The best shape of cluster for the t–Jz model on a two-dimensional net with four-rings, hexagons and three sites per cell at n = 5/6

Spin-½ electrons move on an infinite two-dimensional lattice with sites A, B and C in each cell, and the operators c are projected so that no site is doubly occupied. Each cell's bonds, with the far end's cell offset in brackets, are of three types:
  α: A–B, B–A(1,1)
  β: B–C, C–B(1,1)
  γ: C–C(0,1)
Coordination numbers are 2 for A, and 4 for B and C.

  H = Σ_bonds [−t T_ij + Jz(Sᶻ_i Sᶻ_j − (1/4) n_i n_j)],

with T_ij = Σ_σ (c†_iσ c_jσ + h.c.), n_i = n_i↑ + n_i↓ and S_i the spin at i. Here t = 1 and Jz = 0.4. There are n = 5/6 electrons per site, or 5/2 per cell, with any magnetization, and e is the ground-state energy per site.

Which of these clusters of five sites gives the highest lower bound on e? Sites are named by position, so B10 is site B of cell (1,0).
  (a) B00 C00 C01 C02 A11
  (b) B00 C10 A11 B11 C11
  (c) A00 B00 C00 C01 B11
  (d) C00 B01 C01 C02 A12
  (e) A00 B00 C00 C01 A11
  (f) C00 C01 A11 B11 C11
  (g) B00 C00 B01 C01 A11
  (h) B00 C00 C01 A11 B11

Bounds are rounded outwards (lower ones down, upper ones up), and a tiny safety margin can shift even round values. Gaps come from the printed numbers.

Averaging a ground state over the lattice's symmetries keeps its energy and gives equivalent terms equal means. So if a cluster operator h has the same total coefficient, for each type of term, as one cell of H − μ Σ n_i, then 3e − 2.5μ = ⟨h⟩, which is at least the lowest level λ of h over all sectors of particle number and Sᶻ. Each bound has its own best μ, and a cluster's means refer to a mixture of the lowest states of h with the right density. A cell has two α bonds, two β bonds and one γ bond, so with the sites numbered as listed, equal weights are:
cluster | bonds | shape | weight of a bond (α, β, γ) | of a site (A, B, C)
(a) | α 15, β 12, γ 23 34 | path | 2, 2, 1/2 | 1, 1, 1/3
(b) | α 13 34, β 45, γ 25 | path | 1, 2, 1 | 1, 1/2, 1/2
(c) | α 12, β 23 35, γ 34 | tree | 2, 1, 1 | 1, 1/2, 1/2
(d) | α 25, β 23, γ 13 34 | tree | 2, 2, 1/2 | 1, 1, 1/3
(e) | α 12 25, β 23, γ 34 | tree | 1, 2, 1 | 1/2, 1, 1/2
(f) | α 34, β 14 45, γ 12 | tree | 2, 1, 1 | 1, 1, 1/3
(g) | α 15, β 12 34, γ 24 | path | 2, 1, 1 | 1, 1/2, 1/2
(h) | α 14 45, β 12 25, γ 23 | 4-ring, one dangling site | 1, 1, 1 | 1, 1/2, 1/2

Upper bounds come from trial states. Uncorrelated sites, filled at random, have energy −25/216. A Fermi sea with one fixed spin direction on each site (a net spin of 0.42 per site) gives e ≤ −0.5649. Separate strips holding 9/10 of the bonds, in matrix-product states of bond dimension 120, give e ≤ −0.5931. A gap is the distance from a lower bound to −0.5931, relative to the energy −25/216 + 0.5931 ≈ 0.4774 gained over the uncorrelated sites.

Each bound is at its best μ. N lists the particle numbers in one optimal mixture, with uncertified probabilities.
cluster | equal weights | optimized weights | gap | N | seconds
(a) | −0.8757 | −0.8086 | 45% | 4 | 0.2
(b) | −0.9322 | −0.8087 | 45% | 4 (0.93), 5 (0.07) | 0.2
(c) | −0.8368 | −0.7814 | 39% | 4 (0.94), 5 (0.06) | 0.3
(d) | −0.8850 | −0.7921 | 42% | 4 (0.98), 5 (0.02) | 0.2
(e) | −0.8266 | −0.8007 | 43% | 4 (0.83), 5 (0.17) | 0.1
(f) | −0.8122 | −0.7726 | 38% | 4 (0.99), 5 (0.01) | 0.2
(g) | −0.8286 | −0.8087 | 45% | 4 (0.93), 5 (0.07) | 0.2
(h) | −0.7909 | −0.7678 | 37% | 4 (0.94), 5 (0.06) | 0.2

Cluster (h) is best either way. Here a cluster with more bonds always gives the better optimized bound. Reweighting helps (b) most, by 0.1235.

The weights of (g), at μ = 2.85, round to
  h = −2 T_15 − 0.89 T_12 − 1.11 T_34 − T_24 + 0.8 Sᶻ_1 Sᶻ_5 + 0.42 Sᶻ_1 Sᶻ_2 + 0.38 Sᶻ_3 Sᶻ_4 + 0.4 Sᶻ_2 Sᶻ_4 − 0.2 n_1 n_5 − 0.16 n_1 n_2 − 0.04 n_3 n_4 − 0.1 n_2 n_4 − 2.85 n_5 − 1.64 n_1 − 1.21 n_3 − 1.27 n_2 − 1.58 n_4.
With 0, 1, 2, … electrons the lowest levels are about 0.00, −4.44, −7.38, −8.99, −9.551, −9.550. The proved minimum gives e ≥ [−9.5510 + 2.85 × 2.5]/3 ≥ −0.8087.

The weights of (f), at μ = 2.64, round to
  h = −2 T_34 − 1.13 T_14 − 0.87 T_45 − T_12 + 0.8 Sᶻ_3 Sᶻ_4 + 0.8 Sᶻ_4 Sᶻ_5 + 0.4 Sᶻ_1 Sᶻ_2 − 0.2 n_3 n_4 − 0.4 n_1 n_4 + 0.2 n_4 n_5 − 0.1 n_1 n_2 − 2.64 n_3 − 2.64 n_4 − 1.29 n_1 − 0.76 n_2 − 0.59 n_5.
The levels are about 0.00, −4.93, −7.31, −8.63, −8.919, −8.920. The proved minimum gives e ≥ [−8.9201 + 2.64 × 2.5]/3 ≥ −0.7734. A separate certificate, not shown, has less rounded coefficients, and its own minimum over all particle numbers gives −0.7726.

For (h), at μ = 2.61, h is the sum over rows of the coefficient times the average of the operators.
operators | equal share | mean at equal shares (uncertified) | optimized coefficient, rounded
n_i on C, total −2.61:
  n_2 | 1/2 | 0.64 | −1.85
  n_3 | 1/2 | 0.86 | −0.76
The terms that leave no choice add −2(T_14 + T_45)/2 − 2(T_12 + T_25)/2 − T_23 + 0.8(Sᶻ_1 Sᶻ_4 + Sᶻ_4 Sᶻ_5)/2 − 0.2(n_1 n_4 + n_4 n_5)/2 + 0.8(Sᶻ_1 Sᶻ_2 + Sᶻ_2 Sᶻ_5)/2 − 0.2(n_1 n_2 + n_2 n_5)/2 + 0.4 Sᶻ_2 Sᶻ_3 − 0.1 n_2 n_3 − 2.61 n_4 − 2.61(n_1 + n_5)/2.
The levels are about 0.00, −3.94, −6.88, −8.05, −8.828, −8.830. The proved minimum gives e ≥ [−8.8301 + 2.61 × 2.5]/3 ≥ −0.7684. A separate certificate with less rounded coefficients gives −0.7678. Equal weights let ⟨n_3⟩ exceed ⟨n_2⟩ by 0.22, and the optimum brings both to about 0.72.

The gap 0.1747 of (h) splits among the terms of H by the difference of their uncertified means:
term | coefficient per site | mean in the bound | in the best trial state | part of the gap
T_ij on α bonds | −2/3 | 0.1849 | 0.2843 | −0.066
T_ij on β bonds | −2/3 | 0.4177 | 0.2923 | 0.084
T_ij on γ bonds | −1/3 | 0.5595 | 0.1038 | 0.152
Sᶻ_i Sᶻ_j on α bonds | 4/15 | −0.1733 | −0.1090 | 0.017
n_i n_j on α bonds | −1/15 | 0.7815 | 0.6566 | 0.008
Sᶻ_i Sᶻ_j on β bonds | 4/15 | −0.0615 | −0.0966 | −0.009
n_i n_j on β bonds | −1/15 | 0.5577 | 0.6335 | −0.005
Sᶻ_i Sᶻ_j on γ bonds | 2/15 | −0.0972 | −0.0715 | 0.003
n_i n_j on γ bonds | −1/30 | 0.4370 | 0.7148 | −0.009

Two shapes can share H, each adding its own λ. Pairing (h) with (d) gives −0.7621, with (f) −0.7655 and with (a) −0.7671, and pairing it with (b), (c), (e) or (g) gains nothing at this precision.

Result: −0.7621 ≤ e ≤ −0.5931, a gap of 35%. The lower bound comes from pairing (h) with (d), by a separate certificate that is not shown. The best mean-field energy found, −0.5649, is too high by 0.0282 to 0.1972.

With Jz tripled, the optimized bounds become (a) −1.2311, (b) −1.2311, (c) −1.1657, (d) −1.1926, (e) −1.2007, (f) −1.1620, (g) −1.2311 and (h) −1.1381, so the lead is unchanged.